A lower bound worked in full for nitrosyl chloride (ClNO) with N–Cl at 2.4 Å, (4e, 4o)

The model geometry is Cs, with these bond lengths in Å: N–Cl 1.96; N–O 1.13. Angle: O–N–Cl 114°. From there N–Cl is set to 2.4 Å, the pieces moving rigidly. H is the Coulomb Hamiltonian of 4 electrons in the 4 natural orbitals of a ¹A′ CASSCF/cc-pVDZ solution, with 14 inner orbitals (12 a′, 2 a″) kept full.

Orbitals (Cs labels; main atomic weights):
1 (a′): in-plane π(N–O); O 2p 72%, N 2p 22%
2 (a″): π(N–O); O 2p 63%, N 2p 36%
3 (a″): π*(N–O); N 2p 60%, O 2p 35%
4 (a′): mixed; N 2p 52%, O 2p 24%

With E_pq = Σ_σ a†_pσ a_qσ, and leaving out the constant energy of the nuclei and inner orbitals, H = Σ h_pq E_pq + ½ Σ (pq|rs)(E_pq E_rs − δ_qr E_ps). The integrals below, rounded to whole millihartrees (mEh), define this finite model, whose lower bounds say nothing about the continuum. Those not related to them by permutation symmetry are zero.
h₁₁ = −2623, h₂₂ = −2606, h₃₃ = −2128, h₄₄ = −1909, h₁₄ = 324, h₂₃ = −296
(11|11) = 663, (22|22) = 635, (33|33) = 679, (44|44) = 586, (11|22) = 592, (11|33) = 585, (11|44) = 577, (22|33) = 632, (22|44) = 538, (33|44) = 575
(12|12) = 26, (13|13) = 21, (14|14) = 179, (23|23) = 208, (24|24) = 17, (34|34) = 25
(11|14) = −137, (11|23) = 107, (12|13) = 9, (12|24) = −5, (12|34) = −21, (13|24) = −18, (13|34) = −2, (14|22) = −88, (14|23) = −155, (14|33) = −50, (14|44) = −35, (22|23) = 84, (23|33) = 27, (23|44) = 15, (24|34) = −1

Enclose its lowest singlet energy E by a trial state and a certificate short enough to check.

Energy bounds are rounded outwards (lower ones down, upper ones up), and floors on eigenvalues and the certificate's constant are rounded down. Gaps come from the printed energies.

The determinant Φ with occupations |2200⟩ has E₀ = 2h₁₁ + 2h₂₂ + (11|11) + (22|22) + 4(11|22) − 2(12|12) = −6844. These orthogonal functions have its spin:
E₃₂E₄₁Φ, with squared norm 4 and coupling to Φ −2(13|24) + 4(14|23) = −584
E₃₂²Φ/2, with coupling to Φ (23|23) = 208, lies −2h₂₂ + 2h₃₃ − (22|22) + (33|33) − 4(11|22) + 4(11|33) + 2(12|12) − 2(13|13) = 982 above it
E₄₁²Φ/2, with coupling to Φ (14|14) = 179
E₃₁²E₄₂²Φ/4, with coupling to Φ 0
On Φ and these, H − E₀ has the lower triangle [0; −584, 5678; 208, −578, 982; 179, −578, 0, 1153; 0, −584, 179, 208, 2285]. The coefficients 1, 0.07, −0.16, −0.12, 0.04 give E ≤ −6844 − 102.9602/1.0612 ≤ −6941.02. Full CI, which is numerically exact, gives E ≤ −6945.517, so the correlation energy E₀ − E is 101.517 mEh.

On 4 electrons, H is a sum over pairs of K = (h + h′)/3 + v, where h and h′ act on the pair's two electrons and v is their repulsion. A singlet has on average 3 singlet and 3 triplet pairs. Each costs at least K's lowest eigenvalue for its spin (the D condition). The normalized pair 11 has 2×(−2623)/3 + 663 = −1085.7, and 12 has (−2623 − 2606)/3 + 592 ± 26. Here are K's blocks, as rounded lower triangles, each with a floor on its eigenvalues that was proved by exact elimination.
Singlet 11, 14, 22, 23, 33, 44: [−1085.7; −41.0, −754.7; 26.0, −7.1, −1102.3; 12.7, −39.0, −20.7, −738.0; 21.0, −2.8, 208.0, −101.4, −739.7; 179.0, 103.2, 17.0, −1.4, 25.0, −686.7] ≥ −1201.7
Singlet 12, 13, 24, 34: [−1125.0; 17.3, −977.7; 15.0, −176.0, −950.0; −173.0, 56.0, −84.7, −745.7] ≥ −1199.5
Triplet 12, 13, 24, 34: [−1177.0; −0.7, −1019.7; −25.0, 134.0, −984.0; 137.0, −60.0, −82.7, −795.7] ≥ −1223.4
Triplet 14, 23: [−1112.7; −3.0, −1154.0] ≥ −1154.3
So E ≥ −3×1201.7 − 3×1223.4 = −7275.3, a gap of 325% of the correlation energy.

Holes give the Q condition. The full shell has the Fock elements F₁₁ = −2623 + 663 + 2×592 − 26 + 2×585 − 21 + 2×577 − 179 = 1322, F₂₂ = −2606 + 635 + 2×592 − 26 + 2×632 − 208 + 2×538 − 17 = 1302, F₃₃ = −2128 + 679 + 2×585 − 21 + 2×632 − 208 + 2×575 − 25 = 1881, F₄₄ = −1909 + 586 + 2×577 − 179 + 2×538 − 17 + 2×575 − 25 = 1836, F₁₄ = −117 and F₂₃ = 51, and the energy tr(h + F) = −2925. Its 4 holes have −F for h and the same repulsion, and form 3 singlet and 3 triplet pairs.
Singlet 11, 14, 22, 23, 33, 44: [−218.3; −138.6, −296.7; 26.0, −7.1, −233.0; 12.7, −39.0, 94.8, −221.0; 21.0, −2.8, 208.0, 14.1, −575.0; 179.0, 5.7, 17.0, −1.4, 25.0, −638.0] ≥ −714.7
Singlet 12, 13, 24, 34: [−256.7; 99.0, −461.7; −54.0, −176.0, −491.0; −173.0, −13.0, −3.0, −639.0] ≥ −708.4
Triplet 12, 13, 24, 34: [−308.7; 81.0, −503.7; 44.0, 134.0, −525.0; 137.0, 9.0, −1.0, −689.0] ≥ −734.7
Triplet 14, 23: [−654.7; −3.0, −637.0] ≥ −655.2
So E ≥ −2925 − 3×714.7 − 3×734.7 = −7273.2, a gap of 323%.

Subtracting squares first does better. Let γ_pq = ⟨E_pq⟩ and Γ_pq,rs = Σ_στ ⟨a†_pσ a†_qτ a_sτ a_rσ⟩ = Γ_qp,sr = Γ_rs,pq in a real state, so that ⟨H⟩ = Σ h_pq γ_pq + ½ Σ (pr|qs) Γ_pq,rs. ‖B‖² is ⟨B†B⟩ summed over any spin components, and P†_pq = a†_p↑a†_q↓ + a†_q↑a†_p↓ (one term if p = q).
s₁ = ‖E₁₄ − 0.51E₂₃ − 0.27E₃₂ + 0.25E₄₁‖² = 0.0625γ₁₁ + 0.0729γ₂₂ + 0.2601γ₃₃ + γ₄₄ + 1.0625Γ₁₄,₄₁ + 0.333Γ₂₃,₃₂ + 0.5Γ₁₁,₄₄ − 0.795Γ₁₂,₄₃ − 1.155Γ₁₃,₄₂ + 0.2754Γ₂₂,₃₃
s₂ = ‖E₂₃ + 0.19E₃₂ − 0.19E₄₁ + 0.09E₁₁‖² = 0.0442γ₁₁ + 0.0361γ₂₂ + γ₃₃ + 0.0081Γ₁₁,₁₁ + 0.0361Γ₁₄,₄₁ + 1.0361Γ₂₃,₃₂ − 0.0342Γ₁₁,₁₄ + 0.2142Γ₁₂,₁₃ − 0.38Γ₁₂,₄₃ − 0.0722Γ₁₃,₄₂ + 0.38Γ₂₂,₃₃
s₃ = ‖P†₁₂ − 0.49P†₂₄ + 0.15P†₁₃ − 0.1P†₃₄‖² = 2.5452 − 1.0225γ₁₁ − 1.2401γ₂₂ − 0.0325γ₃₃ − 0.2501γ₄₄ + 1.01γ₁₄ − 0.398γ₂₃ + Γ₁₂,₁₂ + Γ₁₂,₂₁ + 0.0225Γ₁₃,₁₃ + 0.0225Γ₁₃,₃₁ + 0.2401Γ₂₄,₂₄ + 0.2401Γ₂₄,₄₂ + 0.01Γ₃₄,₃₄ + 0.01Γ₃₄,₄₃ + 0.3Γ₁₂,₁₃ − 0.98Γ₁₂,₂₄ + 0.3Γ₁₂,₃₁ − 0.2Γ₁₂,₃₄ − 0.98Γ₁₂,₄₂ − 0.2Γ₁₂,₄₃ − 0.147Γ₁₃,₂₄ − 0.03Γ₁₃,₃₄ − 0.147Γ₁₃,₄₂ − 0.03Γ₁₃,₄₃ + 0.098Γ₂₄,₃₄ + 0.098Γ₂₄,₄₃
s₄ = ‖P†₁₁ − 0.35P†₁₄ + 0.1P†₂₃ + 0.1P†₄₄‖² = 1.275 − 1.1225γ₁₁ − 0.01γ₂₂ − 0.01γ₃₃ − 0.1325γ₄₄ + 0.77γ₁₄ + 0.5Γ₁₁,₁₁ + 0.1225Γ₁₄,₁₄ + 0.1225Γ₁₄,₄₁ + 0.01Γ₂₃,₂₃ + 0.01Γ₂₃,₃₂ + 0.005Γ₄₄,₄₄ − 0.7Γ₁₁,₁₄ + 0.2Γ₁₁,₂₃ + 0.1Γ₁₁,₄₄ − 0.07Γ₁₄,₂₃ − 0.07Γ₁₄,₃₂ − 0.07Γ₁₄,₄₄ + 0.02Γ₂₃,₄₄
s₅ = ‖P†₂₂ + 0.21P†₃₃ + 0.19P†₁₁ + 0.07P†₄₄‖² = 1.0851 − 0.0361γ₁₁ − γ₂₂ − 0.0441γ₃₃ − 0.0049γ₄₄ + 0.01805Γ₁₁,₁₁ + 0.5Γ₂₂,₂₂ + 0.02205Γ₃₃,₃₃ + 0.00245Γ₄₄,₄₄ + 0.19Γ₁₁,₂₂ + 0.0399Γ₁₁,₃₃ + 0.0133Γ₁₁,₄₄ + 0.21Γ₂₂,₃₃ + 0.07Γ₂₂,₄₄ + 0.0147Γ₃₃,₄₄
s₆ = ‖E₂₄ − 0.51E₁₃ + 0.45E₂₁‖² = 0.2025γ₁₁ + 0.2601γ₃₃ + γ₄₄ + 0.9γ₁₄ + 0.2025Γ₁₂,₂₁ + 0.2601Γ₁₃,₃₁ + Γ₂₄,₄₂ − 0.459Γ₁₁,₂₃ + 0.9Γ₁₂,₂₄ − 1.02Γ₁₄,₃₂
s₇ = ‖E₂₃ − 0.46E₄₄ + 0.2E₃₂ − 0.15E₄₁‖² = 0.0225γ₁₁ + 0.04γ₂₂ + γ₃₃ + 0.2116γ₄₄ + 0.138γ₁₄ + 0.0225Γ₁₄,₄₁ + 1.04Γ₂₃,₃₂ + 0.2116Γ₄₄,₄₄ − 0.3Γ₁₂,₄₃ − 0.06Γ₁₃,₄₂ + 0.138Γ₁₄,₄₄ + 0.4Γ₂₂,₃₃ − 1.104Γ₂₄,₃₄
s₈ = ‖P†₁₃ − 0.13P†₁₂ + 0.11P†₃₄ + 0.02P†₂₄‖² = 2.0588 − 1.0169γ₁₁ − 0.0173γ₂₂ − 1.0121γ₃₃ − 0.0125γ₄₄ − 0.2148γ₁₄ + 0.2556γ₂₃ + 0.0169Γ₁₂,₁₂ + 0.0169Γ₁₂,₂₁ + Γ₁₃,₁₃ + Γ₁₃,₃₁ + 0.0004Γ₂₄,₂₄ + 0.0004Γ₂₄,₄₂ + 0.0121Γ₃₄,₃₄ + 0.0121Γ₃₄,₄₃ − 0.26Γ₁₂,₁₃ − 0.0052Γ₁₂,₂₄ − 0.26Γ₁₂,₃₁ − 0.0286Γ₁₂,₃₄ − 0.0052Γ₁₂,₄₂ − 0.0286Γ₁₂,₄₃ + 0.04Γ₁₃,₂₄ + 0.22Γ₁₃,₃₄ + 0.04Γ₁₃,₄₂ + 0.22Γ₁₃,₄₃ + 0.0044Γ₂₄,₃₄ + 0.0044Γ₂₄,₄₃
s₉ = ‖E₂₄ − 0.37E₁₂‖² = 0.1369γ₂₂ + γ₄₄ + 0.1369Γ₁₂,₂₁ + Γ₂₄,₄₂ − 0.74Γ₁₄,₂₂
s₁₀ = ‖E₁₃ + 0.38E₂₄ + 0.29E₂₁‖² = 0.0841γ₁₁ + γ₃₃ + 0.1444γ₄₄ + 0.2204γ₁₄ + 0.0841Γ₁₂,₂₁ + Γ₁₃,₃₁ + 0.1444Γ₂₄,₄₂ + 0.58Γ₁₁,₂₃ + 0.2204Γ₁₂,₂₄ + 0.76Γ₁₄,₃₂

In ⟨H⟩ − 270.2s₁ − 36s₂ − 69s₃ − 242s₄ − 119s₅ − 59.6s₆ − 151s₇ − 29s₈ − 13.7s₉ − 10.5s₁₀, these coefficients change:
constant: −2.5452×69 − 1.275×242 − 1.0851×119 − 2.0588×29 ≥ −673.01
γ₁₁: −2623 − 0.0625×270.2 − 0.0442×36 + 1.0225×69 + 1.1225×242 + 0.0361×119 − 0.2025×59.6 − 0.0225×151 + 1.0169×29 − 0.0841×10.5 ≈ −2281.84
γ₂₂: −2606 − 0.0729×270.2 − 0.0361×36 + 1.2401×69 + 0.01×242 + 119 − 0.04×151 + 0.0173×29 − 0.1369×13.7 ≈ −2427.42
γ₃₃: −2128 − 0.2601×270.2 − 36 + 0.0325×69 + 0.01×242 + 0.0441×119 − 0.2601×59.6 − 151 + 1.0121×29 − 10.5 ≈ −2372.02
γ₄₄: −1909 − 270.2 + 0.2501×69 + 0.1325×242 + 0.0049×119 − 59.6 − 0.2116×151 + 0.0125×29 − 13.7 − 0.1444×10.5 ≈ −2235.7
γ₁₄: 648 − 1.01×69 − 0.77×242 − 0.9×59.6 − 0.138×151 + 0.2148×29 − 0.2204×10.5 ≈ 321.41
γ₂₃: −592 + 0.398×69 − 0.2556×29 ≈ −571.95
Γ₁₁,₁₁: 331.5 − 0.0081×36 − 0.5×242 − 0.01805×119 ≈ 208.06
Γ₁₂,₁₂: 592 − 69 − 0.0169×29 ≈ 522.51
Γ₁₂,₂₁: 26 − 69 − 0.2025×59.6 − 0.0169×29 − 0.1369×13.7 − 0.0841×10.5 ≈ −58.32
Γ₁₃,₁₃: 585 − 0.0225×69 − 29 ≈ 554.45
Γ₁₃,₃₁: 21 − 0.0225×69 − 0.2601×59.6 − 29 − 10.5 ≈ −35.55
Γ₁₄,₁₄: 577 − 0.1225×242 ≈ 547.36
Γ₁₄,₄₁: 179 − 1.0625×270.2 − 0.0361×36 − 0.1225×242 − 0.0225×151 ≈ −142.43
Γ₂₂,₂₂: 317.5 − 0.5×119 = 258
Γ₂₃,₂₃: 632 − 0.01×242 = 629.58
Γ₂₃,₃₂: 208 − 0.333×270.2 − 1.0361×36 − 0.01×242 − 1.04×151 ≈ −78.74
Γ₂₄,₂₄: 538 − 0.2401×69 − 0.0004×29 ≈ 521.42
Γ₂₄,₄₂: 17 − 0.2401×69 − 59.6 − 0.0004×29 − 13.7 − 0.1444×10.5 ≈ −74.39
Γ₃₃,₃₃: 339.5 − 0.02205×119 ≈ 336.88
Γ₃₄,₃₄: 575 − 0.01×69 − 0.0121×29 ≈ 573.96
Γ₃₄,₄₃: 25 − 0.01×69 − 0.0121×29 ≈ 23.96
Γ₄₄,₄₄: 293 − 0.005×242 − 0.00245×119 − 0.2116×151 ≈ 259.55
Γ₁₁,₁₄: −274 + 0.0342×36 + 0.7×242 ≈ −103.37
Γ₁₁,₂₂: 26 − 0.19×119 = 3.39
Γ₁₁,₂₃: 18 − 0.2×242 + 0.459×59.6 − 0.58×10.5 ≈ −9.13
Γ₁₁,₃₃: 21 − 0.0399×119 ≈ 16.25
Γ₁₁,₄₄: 179 − 0.5×270.2 − 0.1×242 − 0.0133×119 ≈ 18.12
Γ₁₂,₁₃: 214 − 0.2142×36 − 0.3×69 + 0.26×29 ≈ 193.13
Γ₁₂,₂₄: −10 + 0.98×69 − 0.9×59.6 + 0.0052×29 − 0.2204×10.5 ≈ 1.82
Γ₁₂,₃₁: 18 − 0.3×69 + 0.26×29 = 4.84
Γ₁₂,₃₄: −36 + 0.2×69 + 0.0286×29 ≈ −21.37
Γ₁₂,₄₂: −176 + 0.98×69 + 0.0052×29 ≈ −108.23
Γ₁₂,₄₃: −310 + 0.795×270.2 + 0.38×36 + 0.2×69 + 0.3×151 + 0.0286×29 ≈ −21.58
Γ₁₃,₂₄: −42 + 0.147×69 − 0.04×29 ≈ −33.02
Γ₁₃,₃₄: −4 + 0.03×69 − 0.22×29 = −8.31
Γ₁₃,₄₂: −310 + 1.155×270.2 + 0.0722×36 + 0.147×69 + 0.06×151 − 0.04×29 ≈ 22.72
Γ₁₃,₄₃: −100 + 0.03×69 − 0.22×29 = −104.31
Γ₁₄,₂₂: −10 + 0.74×13.7 ≈ 0.14
Γ₁₄,₂₃: −42 + 0.07×242 = −25.06
Γ₁₄,₃₂: −36 + 0.07×242 + 1.02×59.6 − 0.76×10.5 ≈ 33.75
Γ₁₄,₄₄: −70 + 0.07×242 − 0.138×151 ≈ −73.9
Γ₂₂,₃₃: 208 − 0.2754×270.2 − 0.38×36 − 0.21×119 − 0.4×151 ≈ 34.52
Γ₂₂,₄₄: 17 − 0.07×119 = 8.67
Γ₂₃,₄₄: −2 − 0.02×242 = −6.84
Γ₂₄,₃₄: 30 − 0.098×69 + 1.104×151 − 0.0044×29 ≈ 189.81
Γ₂₄,₄₃: −2 − 0.098×69 − 0.0044×29 ≈ −8.89
Γ₃₃,₄₄: 25 − 0.0147×119 ≈ 23.25
Sharing each, unrounded, among its equal moments gives new integrals, and a new K.
Singlet 11, 14, 22, 23, 33, 44: [−1105.11; 2.66, −1100.92; 3.39, 0.10, −1102.28; −6.46, 4.35, −16.02, −1048.97; 16.25, −2.83, 34.52, −96.63, −907.59; 18.12, 23.50, 8.67, −4.84, 23.25, −971.37] ≥ −1108.43
Singlet 12, 13, 24, 34: [−1105.56; 3.66, −1032.40; 0.36, −5.15, −1107.35; −21.48, −2.74, −4.86, −937.99] ≥ −1108.42
Triplet 12, 13, 24, 34: [−988.93; −1.18, −961.29; 1.46, −27.87, −958.56; 0.11, −5.57, 4.03, −985.91] ≥ −989.02
Triplet 14, 23: [−816.06; −29.41, −891.50] ≥ −901.62
So E ≥ −673.01 − 3×1108.43 − 3×989.02 = −6965.36, a gap of 20%, and with the short trial state −6965.36 ≤ E ≤ −6941.02.

What each square buys, with the weights optimized afresh each time:
square | E ≥ with those up to it | E ≥ with all but it
s₁ | −7117.0 | −7160
s₂ | −7088.2 | −6971.0
s₃ | −7080.4 | −7071.1
s₄ | −7026.8 | −7051.9
s₅ | −7006.1 | −7012.0
s₆ | −6992.5 | −6995.5
s₇ | −6983.8 | −6992.5
s₈ | −6971.7 | −6982.9
s₉ | −6967.9 | −6969.0
s₁₀ | −6965.3 | −6967.9

A semidefinite program over all squares of aa, a†a† and a†a (DQG) certifies −6949.20 (a gap of 3.6%, in 0.06 s). Adding T1 and T2′, the sums of two squares of cubic operators whose three-electron terms cancel, gives −6946.519 (a gap of 0.99%, in 0.2 s).